A conformal image of the disc, of degree 6

The region is the image of |z| < 1 under f = z + z²/6 + z³/9 + z⁴/12 + z⁵/15 + z⁶/18. Bound the lowest eigenvalue λ of the continuum −∇² with a hard wall.

Bounds are rounded outwards (lower ones down, upper ones up). Gaps and percentages come from the printed bounds.

Here f′ = 1 + z/3 + z²/3 + z³/3 + z⁴/3 + z⁵/3. As (1 − z)f′ = 1 − 2z/3 − z⁶/3 has a positive real part, f is close-to-convex and so one-to-one (Kaplan). Pulled back to the disc, with z = r exp(iθ), the problem is −∇²ψ = λ|f′|²ψ. The area is π(1 + 1/18 + 1/27 + 1/36 + 1/45 + 1/54) ≤ 1.16112π, so with j = 2.4048255…, Faber–Krahn gives λ ≥ j²/1.16112 ≥ 4.980. The trial state 1 − r² gives λ ≤ 1/(1/6 + 1/216 + 1/540 + 1/1080 + 1/1890 + 1/3024) ≤ 5.717. The torsion function solves −∇²w₁ = |f′|² term by term:

source | term of w₁ | ∫source×w₁/π
1 | (1 − r²)/4 | 17/126
r²/9 | (1 − r⁴)/144 | 0.00507
r⁴/9 | (1 − r⁶)/324 | 0.00256
r⁶/9 | (1 − r⁸)/576 | 0.00154
r⁸/9 | (1 − r¹⁰)/900 | 0.00103
r¹⁰/9 | (1 − r¹²)/1296 | 0.00074
2r/3 × cos θ | (r − r³)/12 × cos θ | 29/4536
2r³/9 × cos θ | (r − r⁵)/108 × cos θ | 0.00110
2r⁵/9 × cos θ | (r − r⁷)/216 × cos θ | 0.00067
2r⁷/9 × cos θ | (r − r⁹)/360 × cos θ | 0.00045
2r⁹/9 × cos θ | (r − r¹¹)/540 × cos θ | 0.00033
2r²/3 × cos 2θ | (r² − r⁴)/18 × cos 2θ | 5/2268
2r⁴/9 × cos 2θ | (r² − r⁶)/144 × cos 2θ | 0.00045
2r⁶/9 × cos 2θ | (r² − r⁸)/270 × cos 2θ | 0.00030
2r⁸/9 × cos 2θ | (r² − r¹⁰)/432 × cos 2θ | 0.00022
2r³/3 × cos 3θ | (r³ − r⁵)/24 × cos 3θ | 0.00096
2r⁵/9 × cos 3θ | (r³ − r⁷)/180 × cos 3θ | 0.00022
2r⁷/9 × cos 3θ | (r³ − r⁹)/324 × cos 3θ | 0.00016
2r⁴/3 × cos 4θ | (r⁴ − r⁶)/30 × cos 4θ | 0.00046
2r⁶/9 × cos 4θ | (r⁴ − r⁸)/216 × cos 4θ | 0.00011
2r⁵/3 × cos 5θ | (r⁵ − r⁷)/36 × cos 5θ | 1/4536

The last column adds up to m₁ ≤ 0.16011. The disc with the same torsional rigidity πm₁ has a lower level (Kohler-Jobin), so λ ≥ j²/√(8m₁) ≥ 5.1099. Iterate −∇²wₙ₊₁ = |f′|²wₙ exactly, with mₙ = ∫|f′|²wₙ/π and m₀ = area/π. Then wₙ has the energy m₂ₙ₋₁/m₂ₙ, an upper bound, and the variance m₂ₙ₋₂/m₂ₙ − (m₂ₙ₋₁/m₂ₙ)². From below, Payne–Rayner's (∫ψ)² ≥ (4π/λ)∫ψ² gives λ²ⁿ⁺¹ ≥ 4/m₂ₙ, and Temple can use λ₂ ≥ 9.96, twice Faber–Krahn's bound (Krahn–Szegő).

n | m₂ₙ₋₁ | m₂ₙ | variance | Payne–Rayner | Temple | upper | Temple's gap/upper | time so far
1 | 0.1601005 | 0.02954290 | 9.934 | 5.1349 | 3.231 | 5.420 | 40% | 4 ms
2 | 0.005630693 | 0.001079173 | 0.152 | 5.1736 | 5.185 | 5.218 | 0.63% | 20 ms
3 | 0.0002070626 | 3.973881×10⁻⁵ | 0.0064 | 5.1843 | 5.2092 | 5.2106 | 0.027% | 80 ms

The best mixtures of the first two, three and four iterates put λ in [5.195, 5.212], [5.210141, 5.210240] and [5.210227, 5.210229]. Against the last upper bound, Faber–Krahn is 4.4% too low, and Kohler-Jobin 1.9%.